Two electrons on a ring with a lattice of two wells

Two electrons (ħ = m = 1) move in the continuum on a ring of circumference 16, with −8 ≤ x ≤ 8, in the potential v(x) = −2 cos(πx/4). They have the softened Coulomb repulsion w(r) = 1/√(r² + 0.0625) along the chord r = (16/π)|sin(πΔx/16)|. E is the lowest singlet without flux. What does a flux Φ of half a quantum do?

Bounds, including those on w and one-electron levels, are rounded outwards (lower ones down, upper ones up). Tabulated gaps come from the printed numbers.

The lowest one-electron levels are:
Φ | orbital | free wavenumber | energy to first order in v | certified at least
0 | 1 | 0 | 0 + 0 | −1.465
0 | 2, 3 | ±(1/8)π | 0.077 + 0 ± 1.000 | −1.465, −0.438
½ | 1, 2 | ±(1/16)π | 0.019 + 0 ± 0 | −1.465, −1.465
Dropping w gives E ≥ −2 × 1.465 = −2.930, and w ≥ w(16/π) ≥ 0.196 raises that to −2.734.

A preliminary trial state gives E ≤ −2.72. Bazley's inequality w ≥ P[P(w + c)⁻¹P]⁻¹P − c holds for any projection P and shift c > 0. If P keeps the orbital products with energy under the cutoff −2.72 + c, all others stay at or above −2.72, and a finite matrix gives the bound. For the orbitals (1,1) alone, ⟨w⟩ ≈ 0.977 would become 1/0.7985 − 0.7 ≈ 0.552 at c = 0.7. The cutoff −2.02 keeps (1,1), (1,2) and (2,2), where 1/(w + 0.7) ≈ [[0.799, 0, −0.313], [0, 0.486, 0], [−0.313, 0, 0.798]]. From unrounded entries and orbital energies, H becomes [[−2.1502, 0, 0.5792], [0, −1.5709, 0], [0.5792, 0, −2.1501]], which gives −2.730. The final trial state's main configurations in the first eight orbitals have these uncertified weights.
orbitals | energy | in that matrix's lowest state | in the final trial state
(1,1) | −2 × 1.465 = −2.930 | 0.5000 | 0.5000
(2,2) | −2 × 1.465 = −2.930 | 0.5000 | 0.5000
all others | – | under 0.0005 | under 0.0005

Rayleigh–Ritz gives upper bounds, and gaps are relative to w's effect, 0.201.
c | cutoff | states | lower | upper | gap | time
0.7 | −2.02 | 3 | −2.729402 | −2.729364 | 0.019% | 20 ms
2 | −0.72 | 14 | −2.7293815 | −2.7293809 | 0.00030% | 20 ms
5 | 2.28 | 49 | −2.7293815 | −2.7293810 | 0.00025% | 30 ms
So −2.7293815 ≤ E ≤ −2.7293810. Even without w, the enclosures of the orbital energies would leave a gap of 4.4×10⁻⁷. The trial state has ⟨w⟩ ≈ 0.200 and largest natural occupations 1.000, 1.000, under 0.001, under 0.001.

The same method encloses the other states.
state | bound without w | main orbitals and weight | lower | upper | minus E
lowest triplet at Φ = 0 | −2.930 | (1,2), over 99% | −2.7293815 | −2.7293810 | [−0.0000005, 0.0000005]
lowest singlet at Φ = ½ | −2.930 | degenerate | −2.7293816 | −2.7293810 | [−0.0000006, 0.0000005]
lowest triplet at Φ = ½ | −2.930 | degenerate | −2.7293817 | −2.7293809 | [−0.0000007, 0.0000006]
These enclosures do not resolve the ground state's shift, though the diamagnetic inequality says that it cannot be negative. The ground state is a singlet or triplet at both fluxes.

Other repulsions give:
w | ground state at Φ = 0 | at Φ = ½ | shift
0.1/√(r² + 0.0625) | singlet or triplet [−2.90935, −2.90933] | triplet or singlet [−2.90935, −2.90933] | [−0.00002, 0.00002]
0.25/√(r² + 0.0625) | singlet or triplet [−2.87935, −2.87934] | triplet or singlet [−2.87935, −2.87934] | [−0.00001, 0.00001]
0.5/√(r² + 0.0625) | singlet or triplet [−2.82936, −2.82935] | triplet or singlet [−2.82936, −2.82935] | [−0.00001, 0.00001]
1.5/√(r² + 0.0625) | singlet or triplet [−2.62942, −2.62941] | triplet or singlet [−2.62942, −2.62941] | [−0.00001, 0.00001]